Random springs in a harmonic anisotropic triangular lattice: the zero-point energy

Atoms of mass 1 on the infinite anisotropic triangular lattice (parallel chains, joined by zigzag bonds) have one displacement x each. A site has 2 chain bonds and 4 zigzag bonds. A bond costs ½K(x_i − x_j)², with K = 1 (chain) and 2 (zigzag). Independently, with probability 1/5, each bond has its stiffness multiplied by 9.
Bound the quantum ground-state energy per atom, e, with ħ = 1.

Bounds and ranges, including those in percent, are rounded outwards (lower ends down, upper ends up). Gaps and other percentages come from the printed bounds.

Let ξ = 1 or 9 be the factor on a bond's stiffness, so that ξ_k = ⟨ξᵏ⟩ = 2.6, 17, 146.6, 1313, 11810.6. With D the force-constant matrix in mass-weighted coordinates, e = ½ tr √D per atom. This is 1.5276 to 1.5278 if every ξ = 1, and 4.5830 to 4.5832 if every ξ = 9. It is jointly concave in the ξ's and, as a trace norm, jointly convex in their square roots. By Jensen's inequality, the uniform crystal with ξ = 2.6 gives e ≤ 2.464, and that with ξ = 1.96 = ⟨√ξ⟩² gives e ≥ 2.138. The latter is also the energy of two pure domains, up to rounding.

At most μ₀ = 1 mode per atom can have ω > 0. The moments μ_k = tr Dᵏ per atom are sums over closed walks on the springs. Staying on one has the weight K(1/m_i + 1/m_j), and stepping to another at the same atom ±K/m. Using one bond j times brings a factor ξ_j:
μ₁ = 10ξ₁ = 26
μ₂ = 36ξ₂ + 82ξ₁² = 1166.32
μ₃ = 136ξ₃ + 876ξ₁ξ₂ + 480ξ₁³ = 67093.28
μ₄ = 528ξ₄ + 4384ξ₁ξ₃ + 2322ξ₂² + 11012ξ₁²ξ₂ + 1408ξ₁⁴ = 4365168.7008
μ₅ = 2080ξ₅ + 21200ξ₁ξ₄ + 24100ξ₂ξ₃ + 71060ξ₁²ξ₃ + 74340ξ₁ξ₂² + 79040ξ₁³ξ₂ − 5440ξ₁⁵ ≈ 3.062515×10⁸

Now 2e sums ω over the modes, and μ_k sums ω²ᵏ. By Hölder's inequality, e ≤ ½√(μ₀μ₁) ≤ 2.5496 and e ≥ ½√(μ₁³/μ₂) ≥ 1.9409. Polynomials that are nonnegative for ω ≥ 0 and have no odd power beyond ω, summed over the modes, do better:
(ω − 4)²(ω − 8)²(ω² + 24ω + 176) = ω⁶ − 192ω⁴ + 19200ω² − 110592ω + 180224 ≥ 0, so 221184e ≤ 180224μ₀ + 19200μ₁ − 192μ₂ + μ₃, or e ≤ 2.3627.
ω(ω − 5)²(ω − 8)²(209ω³ + 5434ω² + 50441ω + 175760) = 209ω⁸ − 38802ω⁶ + 2673089ω⁴ − 102084800ω² + 281216000ω ≥ 0, so 562432000e ≥ 102084800μ₁ − 2673089μ₂ + 38802μ₃ − 209μ₄, or e ≥ 2.1825.

Such polynomials with n double roots need the moments up to μ_2n, and the best roots are Gauss nodes. The moments are exact, from an expansion in the fluctuations of ξ with the listed number of terms.
n | μ_2n/μ_(2n−1) | terms | e ≥ | e ≤ | gap/upper bound | seconds from n − 1 to n
2 | 65.1 | 224 | 2.189 | 2.359 | 7.2% | 0.004
3 | 74.1 | 2392 | 2.264 | 2.334 | 3.0% | 0.01
4 | 80.1 | 24529 | 2.288 | 2.326 | 1.6% | 0.1
5 | 84.7 | 242423 | 2.2996 | 2.3214 | 0.94% | 2
6 | 88.4 | 2349436 | 2.3050 | 2.3194 | 0.62% | 17
In all, 2.3050 ≤ e ≤ 2.3194.

The random mixture lies 7.7% to 8.5% above two pure domains. At other probabilities, with n = 5:
probability | μ₁ | μ₂ | e ≥ | e ≤ | excess over domains
0.1 | 18 | 589.68 | 1.9187 | 1.9401 | 4.6% to 5.9%
0.25 | 30 | 1494 | 2.4809 | 2.5019 | 8.2% to 9.2%
0.5 | 50 | 3526 | 3.2967 | 3.3118 | 7.8% to 8.4%
0.75 | 70 | 6214 | 3.9837 | 3.9941 | 4.3% to 4.6%
0.9 | 82 | 8141.68 | 4.3490 | 4.3577 | 1.6% to 1.9%